Temple's inequality by Wick ordering in two dimensions

(a) A particle in two dimensions has H = −∇² + V with V = 2x⁴ + 2x²y² + y⁴/2 + 4x² + xy/5 + y² (ħ²/2m = 1). E₀ is its lowest energy. Enclose E₀ from the mean and variance of H in a Gaussian.
(b) As in (a), with V = 2x⁴ + 2x²y² + y⁴ + 4x² + xy/5 + y².
(c) As in (a), with V = 2x⁴ + 2x²y² + 2y⁴ + 4x² + xy/5 + y².

Bounds are rounded outwards (lower ones down, upper ones up), and energy variances are rounded up. Gaps and percentages come from the rounded numbers as printed.

(a) The ground state is unchanged by every reversal of coordinates that keeps V; let E₁ be the next such level. With V₀ = 25x²/4 + 9y²/4,
  V − V₀ = 2(x² + 3y²/8 − 9/16)² + (7/32)(y² − 13/14)² + (1/2)(xy + 1/5)² − 589/700
V₀'s first such excited state is the one that grows as y² times its Gaussian, at 5/2 + 3/2 + 3 + 3 = 10, so E₁ ≥ 10 − 589/700 > 91/10 = ρ. If E₁ ≥ ρ, then (H − E₀)(H − ρ) ≥ 0, so a state of mean energy η < ρ and variance σ² gives Temple's bounds η − σ²/(ρ − η) ≤ E₀ ≤ η.

If a Gaussian φ² gives x the variance α, the Wick powers :x²: = x² − α, :x³: = x³ − 3αx and :x⁴: = x⁴ − 6αx² + 3α² are orthogonal, with ⟨(:xⁿ:)²⟩ = n!αⁿ. Mixed powers are their products. In them, the constant term of Hφ/φ is η and the rest gives σ².

Take φ = e^(−3x²/2 − y²), with variances (1/6, 1/4). Then
  Hφ/φ = 2x⁴ + 2x²y² + y⁴/2 − 5x² + xy/5 − 3y² + 5
    = 2:x⁴: + 2:x²y²: + (1/2):y⁴: − (5/2):x²: + (1/5):xy: − (23/12):y²: + 361/96
  σ² = 2²(1/54) + 2²(1/144) + (1/2)²(3/32) + (5/2)²(1/18) + (1/5)²(1/24) + (23/12)²(1/8) ≤ 0.934
with 49% of that from :y²:. So η = 361/96 and E₀ ≥ 361/96 − 0.934/(91/10 − 361/96) > 3.585.

Take φ = e^(−4x²/3 − 3y²/4), with variances (3/16, 1/3). Then
  Hφ/φ = 2x⁴ + 2x²y² + y⁴/2 − 28x²/9 + xy/5 − 5y²/4 + 25/6
    = 2:x⁴: + 2:x²y²: + (1/2):y⁴: − (7/36):x²: + (1/5):xy: + (1/8):y²: + 1409/384
  σ² = 2²(243/8192) + 2²(1/64) + (1/2)²(8/27) + (7/36)²(9/128) + (1/5)²(1/16) + (1/8)²(2/9) ≤ 0.264
with 45% of that from :x⁴:. So η = 1409/384 and E₀ ≥ 1409/384 − 0.264/(91/10 − 1409/384) > 3.620.

So 3.620 ≤ E₀ ≤ 3.670, a gap of 1.4% of the zero-point energy. Numerically (uncertified) E₀ ≈ 3.6559. On the same scale the lower bounds 3.585 and 3.620 miss it by 1.9% and 0.98%, and the upper bounds 3.761 and 3.670 by 2.9% and 0.39%.

(b) With V₀ = 4x² + 4y²,
  V − V₀ = 2x⁴ + (y² − 3/2)² + 2(xy + 1/20)² − 451/200
V₀'s first such excited state is the one that grows as x² times its Gaussian, at 2 + 2 + 4 + 4 = 12, so E₁ ≥ 12 − 451/200 > 97/10 = ρ.

Take φ = e^(−3x²/2 − y²), with variances (1/6, 1/4). Then
  Hφ/φ = 2x⁴ + 2x²y² + y⁴ − 5x² + xy/5 − 3y² + 5
    = 2:x⁴: + 2:x²y²: + :y⁴: − (5/2):x²: + (1/5):xy: − (7/6):y²: + 185/48
  σ² = 2²(1/54) + 2²(1/144) + (3/32) + (5/2)²(1/18) + (1/5)²(1/24) + (7/6)²(1/8) ≤ 0.715
with 49% of that from :x²:. So η = 185/48 and E₀ ≥ 185/48 − 0.715/(97/10 − 185/48) > 3.731.

Take φ = e^(−11x²/8 − 7y²/8), with variances (2/11, 2/7). Then
  Hφ/φ = 2x⁴ + 2x²y² + y⁴ − 57x²/16 + xy/5 − 33y²/16 + 9/2
    = 2:x⁴: + 2:x²y²: + :y⁴: − (997/1232):x²: + (1/5):xy: + (19/1232):y²: + 90361/23716
  σ² = 2²(384/14641) + 2²(64/5929) + (384/2401) + (997/1232)²(8/121) + (1/5)²(4/77) + (19/1232)²(8/49) ≤ 0.354
with 45% of that from :y⁴:. So η = 90361/23716 and E₀ ≥ 90361/23716 − 0.354/(97/10 − 90361/23716) > 3.750.

So 3.750 ≤ E₀ ≤ 3.811, a gap of 1.6% of the zero-point energy. Numerically (uncertified) E₀ ≈ 3.7903. On the same scale the lower bounds 3.731 and 3.750 miss it by 1.6% and 1.1%, and the upper bounds 3.855 and 3.811 by 1.7% and 0.55%.

(c) With V₀ = 4x² + 4y²,
  V − V₀ = 2x⁴ + 2(y² − 3/4)² + 2(xy + 1/20)² − 113/100
V₀'s first such excited state is the one that grows as x² times its Gaussian, at 2 + 2 + 4 + 4 = 12, so E₁ ≥ 12 − 113/100 > 54/5 = ρ.

Take φ = e^(−3x²/2 − y²), with variances (1/6, 1/4). Then
  Hφ/φ = 2x⁴ + 2x²y² + 2y⁴ − 5x² + xy/5 − 3y² + 5
    = 2:x⁴: + 2:x²y²: + 2:y⁴: − (5/2):x²: + (1/5):xy: + (1/3):y²: + 97/24
  σ² = 2²(1/54) + 2²(1/144) + 2²(3/32) + (5/2)²(1/18) + (1/5)²(1/24) + (1/3)²(1/8) ≤ 0.84
with 45% of that from :y⁴:. So η = 97/24 and E₀ ≥ 97/24 − 0.84/(54/5 − 97/24) > 3.917.

Take φ = e^(−5x²/4 − 9y²/8), with variances (1/5, 2/9). Then
  Hφ/φ = 2x⁴ + 2x²y² + 2y⁴ − 9x²/4 + xy/5 − 65y²/16 + 19/4
    = 2:x⁴: + 2:x²y²: + 2:y⁴: + (107/180):x²: + (1/5):xy: − (239/240):y²: + 21721/5400
  σ² = 2²(24/625) + 2²(16/2025) + 2²(128/2187) + (107/180)²(2/25) + (1/5)²(2/45) + (239/240)²(8/81) ≤ 0.548
with 43% of that from :y⁴:. So η = 21721/5400 and E₀ ≥ 21721/5400 − 0.548/(54/5 − 21721/5400) > 3.941.

So 3.941 ≤ E₀ ≤ 4.023, a gap of 2.1% of the zero-point energy. Numerically (uncertified) E₀ ≈ 3.9888. On the same scale the lower bounds 3.917 and 3.941 miss it by 1.8% and 1.2%, and the upper bounds 4.042 and 4.023 by 1.3% and 0.86%.